Casimir bounds for Cr₁₀ as a ring of 10

All 10 sites are Cr³⁺ (s = 3/2). H = Σ J Sᵢ·Sⱼ over 10 bonds (model values, cm⁻¹):
J = 12 on 1–2, 1–10, 2–3, 3–4, 4–5, 5–6, 6–7, 7–8, 8–9, 9–10
Bound E₀, the lowest of its 1,048,576 energies, by splitting H into solvable pieces.

Bounds are rounded outwards (lower ones down, upper ones up). Gaps, the slack and its shares come from the printed numbers.

If H is a sum of pieces, E₀ is at least the sum of their lowest eigenvalues. S(A) sums the spins on the sites A, so S(A)² = Σ s(s+1) + 2Σ Sᵢ·Sⱼ. Two such spins of sizes a and b, coupled to c (written a ⊗ b → c), have S(A)·S(B) = [c(c+1) − a(a+1) − b(b+1)]/2. Images are under the 20 symmetries generated by (2 10)(3 9)(4 8)(5 7) and (1 2 3 4 5 6 7 8 9 10).

Minimizing each bond, E₀ ≥ −10×12×(3/2)×(3/2 + 1) = −450. That would need S₁·S(2,10) = −2×3.75 = −7.5, below its minimum −6.

A star is a site with some of its neighbours. A linear program shares the couplings among stars:
  6 S₁·S(2,10) ≥ −6×(3/2)×(3 + 1) = −36 [10 images]
Pairs in several pieces get their full J: 2×6 = 12 on 1–2 (and pairs equivalent by symmetry). So E₀ ≥ −10×36 = −360.

Any state's mean energy bounds E₀ from above. A collinear state with 2, 4, 6, 8, 10 down satisfies every bond and gives −10×27 = −270. In a coupled state Sᵢ acts as gᵢS(A) (projection theorem), with g = 1 at first. Joining A to B adds the energy K times the product S(A)·S(B), where K = Σ J gᵢgⱼ over the bonds between them:
  Align S(4,6) to 3: g = 1/2.
  Align S(7,9) to 3: g = 1/2.
  S(7,9) with S₈, 3 ⊗ 3/2 → 3/2: product (3.75 − 12 − 3.75)/2 = −6, K = 2×12×(1/2) = 12, energy −72; g scales by (12 − 6)/3.75 = 8/5 and −3/5.
  S₁ with S(7,8,9), 3/2 ⊗ 3/2 → 3: product (12 − 3.75 − 3.75)/2 = 2.25, K = 0, energy 0; g scales by 1/2 and 1/2.
  S(4,6) with S₅, 3 ⊗ 3/2 → 3/2: product (3.75 − 12 − 3.75)/2 = −6, K = 2×12×(1/2) = 12, energy −72; g scales by (12 − 6)/3.75 = 8/5 and −3/5.
  S(1,7,8,9) with S₁₀, 3 ⊗ 3/2 → 3/2: product (3.75 − 12 − 3.75)/2 = −6, K = 12×(1/2) + 12×(2/5) = 10.8, energy −64.8; g scales by (12 − 6)/3.75 = 8/5 and −3/5.
  S₂ with S(4,5,6), 3/2 ⊗ 3/2 → 3: product (12 − 3.75 − 3.75)/2 = 2.25, K = 0, energy 0; g scales by 1/2 and 1/2.
  S(1,7,8,9,10) with S₃, 3/2 ⊗ 3/2 → 3: product (12 − 3.75 − 3.75)/2 = 2.25, K = 0, energy 0; g scales by 1/2 and 1/2.
  S(1,3,7,8,9,10) with S(2,4,5,6), 3 ⊗ 3 → 0: product (0 − 12 − 12)/2 = −12, K = 2×12×(2/5)×(1/2) + 12×(1/2)×(1/2) + 12×(8/25)×(2/5) = 9.336, energy −112.032.
So E₀ ≤ −2×72 − 64.8 − 112.032 = −320.832, with S = 0.

method | certified E₀ | relative gap to −342.22
10 bonds | ≥ −450.00 | 31%
+ 10 stars | ≥ −360.00 | 5.2%
+ mixtures of S(A)², S(B)², S(A)·S(B) (0.2 s) | ≥ −360.00 | 5.2%
SDP, ⟨O†O⟩ ≥ 0 for O linear in the spins (5 moments, <0.1 s) | ≥ −450.01 | 31%
SDP, O quadratic (76 moments, 0.2 s) | ≥ −344.80 | 0.75%
collinear | ≤ −270.00 | 21%
coupled | ≤ −320.83 | 6.3%
matrix-product state (80 multiplets kept, S = 0, 1 s) | ≤ −342.22 | 0

Uncertified ⟨Sᵢ·Sⱼ⟩, averaged over images, in the matrix-product state (coupled state in brackets): −2.85 (−2.67) on 1–2. The last split's slack, −342.22 + 360 = 17.78, divides among its pieces by how far their means in that state (from unrounded correlations) exceed their minima:
piece | mean | minimum | share with images
6 S₁·S(2,10) | −34.22 | −36 | 100%